A polyomino of 13 squares in the magnetic field B = 1.5

■ ■ ■ ·
■ ■ ■ ·
■ ■ ■ ·
■ ■ ■ ■

These unit squares have the origin at the picture's lower left corner. Bound the lowest eigenvalue λ₁ of the continuum (−i∇ − A)², with curl A = B and hard walls.

Bounds, including that on |A|, are rounded outwards (lower ones down, upper ones up). Percentages come from the printed bounds.

The flux is 1.5×13/2π = 3.10 quanta. Take A = B(−0.5y + 1, 0.5x − 1).

hull corner | A/B | squared
(0, 0) | (1, −1) | 2
(4, 0) | (1, 1) | 2
(4, 1) | (0.5, 1) | 1.25
(3, 4) | (−1, 0.5) | 1.25
(0, 4) | (−1, −1) | 2

So |A| ≤ 1.42B, and by the triangle inequality no √λₙ moves faster than 1.42 per unit of B. If the bound so carried for level n exceeds Ritz value n − 1, Lehmann–Goerisch restores tight lower bounds below n. Each step thus spends at least one level. At B = 0, where Lehmann–Goerisch starts the chain from Liu's bound on a higher level, 1.7037 ≤ λ₁ ≤ 1.7038. Each row carries one bound to the next field, checks it against the Ritz value below it, and encloses λ₁ there.

at the old B | new B | carried bound | Ritz | λ₁
λ₂₁ ≥ 26.35 | 0.09 | (√26.35 − 0.1278)² ≥ 25.05 | λ₂₀ ≤ 24.96 | 1.705 to 1.706
λ₂₀ ≥ 24.77 | 0.18 | (√24.77 − 0.1278)² ≥ 23.51 | λ₁₉ ≤ 23.34 | 1.709 to 1.710
λ₁₈ ≥ 22.73 | 0.35 | (√22.73 − 0.2414)² ≥ 20.48 | λ₁₇ ≤ 20.40 | 1.726 to 1.727
λ₁₆ ≥ 20.00 | 0.46 | (√20.00 − 0.1562)² ≥ 18.62 | λ₁₅ ≤ 18.52 | 1.742 to 1.743
λ₁₄ ≥ 18.24 | 0.54 | (√18.24 − 0.1136)² ≥ 17.28 | λ₁₃ ≤ 17.18 | 1.757 to 1.758
λ₁₃ ≥ 17.14 | 0.61 | (√17.14 − 0.0994)² ≥ 16.32 | λ₁₂ ≤ 16.17 | 1.772 to 1.773
λ₁₂ ≥ 16.14 | 0.78 | (√16.14 − 0.2414)² ≥ 14.25 | λ₁₁ ≤ 14.14 | 1.815 to 1.816
λ₁₁ ≥ 14.11 | 0.88 | (√14.11 − 0.142)² ≥ 13.06 | λ₁₀ ≤ 12.93 | 1.845 to 1.846
λ₁₀ ≥ 12.90 | 0.95 | (√12.90 − 0.0994)² ≥ 12.19 | λ₉ ≤ 12.15 | 1.868 to 1.869
λ₉ ≥ 12.11 | 1.02 | (√12.11 − 0.0994)² ≥ 11.42 | λ₈ ≤ 11.35 | 1.892 to 1.893
λ₈ ≥ 11.33 | 1.09 | (√11.33 − 0.0994)² ≥ 10.67 | λ₇ ≤ 10.62 | 1.919 to 1.920
λ₇ ≥ 10.50 | 1.35 | (√10.50 − 0.3692)² ≥ 8.243 | λ₆ ≤ 8.190 | 2.030 to 2.032
λ₆ ≥ 8.176 | 1.39 | (√8.176 − 0.0568)² ≥ 7.854 | λ₅ ≤ 7.788 | 2.050 to 2.051
λ₅ ≥ 7.766 | 1.5 | (√7.766 − 0.1562)² ≥ 6.919 | λ₄ ≤ 6.268 | 2.10499 to 2.10502

After 14 steps with 901 quintic functions (2.3 s), 2.10499 ≤ λ₁ ≤ 2.10502, a width of 0.0075% of the magnetic shift, which is about 2.10502 − 1.7037 = 0.40132. Also 3.266 ≤ λ₂ ≤ 3.267 and 5.049 ≤ λ₃ ≤ 5.050. The Landau bound λ₁ ≥ B reaches 71% of λ₁, and the diamagnetic bound, which is the field-free 1.7037, reaches 81%. Uncertified, the field-free state has the position covariance C ≈ [0.298, −0.007; −0.007, 0.529], so its shift B² det C/tr C ≈ 0.429 in the best linear gauge is 1.07 times the true one.